The electric field gradient at N in HNP⁻ from energy bounds alone

HNP⁻ lies in the yz plane, with z pointing from N to P and H on the +y side. It has N–H = 1.04 Å, N–P = 1.66 Å and ∠HNP = 108°. Ĥ is the Coulomb Hamiltonian of 12 electrons (12 more are frozen) in 9 orbitals: 6a′² 7a′² 8a′² 9a′² 2a″² 10a′² of Hartree–Fock (RHF) in aug-cc-pVDZ, and the 3 virtual combinations closest to the STO-3G space. Its rounded integrals define a finite-basis problem, not the continuum one. Energies are in mEh, with totals counted from E(RHF) = −395.712 Eh. The Fock levels are 6a′ −891 (66% on N), 7a′ −491 (51% on P), 8a′ −322 (55% on N), 9a′ −220 (55% on N), 2a″ −179 (68% on N), 10a′ −34 (88% on P), 3a″ 374 (68% on P), 11a′ 703 (58% on P) and 12a′ 821 (50% on H). Percentages are uncertified weights of orbitals on atoms and, below, of vectors in excitations i → a of the RHF determinant (only the largest are listed).

ψ is the lowest of 1316 ¹A′ states (in Cs), and A is the electric field gradient at N, Σq(3x² − r²)/r⁵ over all other charges q, about that nucleus (in a.u.). Operators are projected on these states. Enclose ⟨A⟩ in ψ from the concavity of the lowest energy of Ĥ + λA, using a sharp floor under the second level and these trial states, found anew at each λ in fixed orbitals: configuration interaction truncated by excitation rank. Bounds are rounded outwards. Widths are taken from the printed bounds; other table entries, intermediate steps and diagnostics use unrounded values.

As exceptions, the worked example's bounds on ⟨A⟩, its δ, each λ* and ratios quoted in the text come from the printed numbers. The Ritz bound U is rounded up, and Temple's L down.

Shell by shell, RHF gives −0.292 (nuclei and frozen electrons) + 2×0.075 (6a′) + 2×0.330 (7a′) + 2×0.437 (8a′) + 2×0.547 (9a′) − 2×1.056 (2a″) + 2×0.100 (10a′) ≈ 0.57. A's spectrum lies between A₋ = −4.4 and A₊ = 6. With ψ as a trial state, the lowest ¹A′ level of Ĥ + λ(A − 0.6) obeys E₀(λ) ≤ E₀(0) + λ(⟨A⟩ − 0.6). So ⟨A⟩ is enclosed by a Ritz bound U ≥ E₀(0) and Temple's L = E − σ²/(β − E) ≤ E₀(±λ), where E and σ are a trial state's mean energy and spread. β is the second level (at λ = 0, 82% 10a′² → 3a″²) rounded down, and is proved by an untimed Cholesky factorization after lifting the lowest state. λ is in mEh per a.u.

CISDT (396 functions) has U = −82.4. At λ = 50, L = −103.01 − 87.760²/(61 + 103.01) ≈ −150.0, so ⟨A⟩ ≥ 0.6 + (−150.0 + 82.4)/50 ≈ −0.8. At λ = −50, L = −109.36 − 98.899²/(257 + 109.36) ≈ −136.1, so ⟨A⟩ ≤ 0.6 + (−82.4 + 136.1)/50 ≈ 1.7.
λ | E | σ | β | L | ⟨A⟩
−200 | −400.1 | 127 | −160 | −467.6 | ≤ 2.6
−100 | −175.6 | 100 | 176 | −204.2 | ≤ 1.9
−50 | −109.4 | 98.9 | 257 | −136.1 | ≤ 1.7
−20 | −88.0 | 98.2 | 246 | −116.9 | ≤ 2.4
−10 | −84.3 | 97.5 | 225 | −115.1 | ≤ 3.9
0 | −82.4 | 96.4 | 199 | −115.5 | –
10 | −82.4 | 95.1 | 172 | −118.0 | ≥ −3.0
20 | −84.5 | 93.4 | 145 | −122.5 | ≥ −1.5
50 | −103.0 | 87.8 | 61 | −150.0 | ≥ −0.8
100 | −175.0 | 87.7 | −86 | −261.4 | ≥ −1.2
200 | −422.1 | 124 | −402 | −1192.0 | ≥ −5.0

Summed over excited states, the uncertified curvature −E₀″(0) is χ = 2×0.249²/286 (82% 10a′² → 3a″²) + 2×1.55²/319 (78% 2a″ → 3a″) + 2×0.459²/601 (72% 2a″² → 3a″²) + 2×0.530²/947 (26% 7a′ → 12a′) + … ≈ 0.0188. If the uncertainty δ = U − L(0) = 33.1 and χ stayed constant, ±λ would give a width of 2δ/λ + χλ, which is least, 2.2, at λ* = √(66.2/0.0188) ≈ 59. Of the actual 2.5, rounding aside, about 56% comes from the errors of L, 39% from curvature and the rest from the error of U.

For each trial space, trying round λ in a range set by λ*, the excitation gap and A's spread, and with the width in units of 0.131, the distance from RHF's 0.573 to the uncertified true 0.704:
trial | dimension | ms each | δ | λ* | best λ tried | lower | upper | width
RHF | 1 | <0.1 | 660 | 260 | 50, −100 | A₋ | A₊ | 79
CISD | 106 | 1 | 45 | 69 | ±50 | −1.9 | 2.0 | 30
CISDT | 396 | 11 | 33 | 59 | ±50 | −0.8 | 1.7 | 19
CISDTQ | 891 | 94 | 1.3 | 12 | ±10 | 0.45 | 0.91 | 3.5
CISDTQ5 | 1216 | 220 | 0.39 | 6.4 | ±5 | 0.57 | 0.83 | 2.0

From CISDT to CISDTQ5, δ shrinks 85-fold and the width 9.6-fold. ⟨A⟩ is positive, as CISDTQ is the first to prove. Of the uncertified shift, 0.131, changes of occupation (chiefly 9a′ −0.020, 2a″ −0.066, 3a″ +0.075, 11a′ +0.031 and 12a′ +0.027) supply 0.012. The other 0.119 is off-diagonal, A_pq times the density matrix, with its largest term from 2a″–3a″ (2×1.05×0.0564 ≈ 0.12).

Varying N–P, with new orbitals but λ kept near its best value above, CISDTQ5 gives:
N–P | RHF value | β − U | δ | λ | lower | upper
1.40 Å | 0.58 | 358 | 0.13 | ±5 | 0.59 | 0.74
1.66 Å | 0.57 | 285 | 0.39 | ±5 | 0.57 | 0.83
1.90 Å | 0.47 | 237 | 0.81 | ±10 | 0.49 | 0.87
2.20 Å | −0.09 | 165 | 1.6 | ±10 | 0.25 | 0.82
2.70 Å | 0.64 | 109 | 4.5 | ±20 | 0.1 | 1.2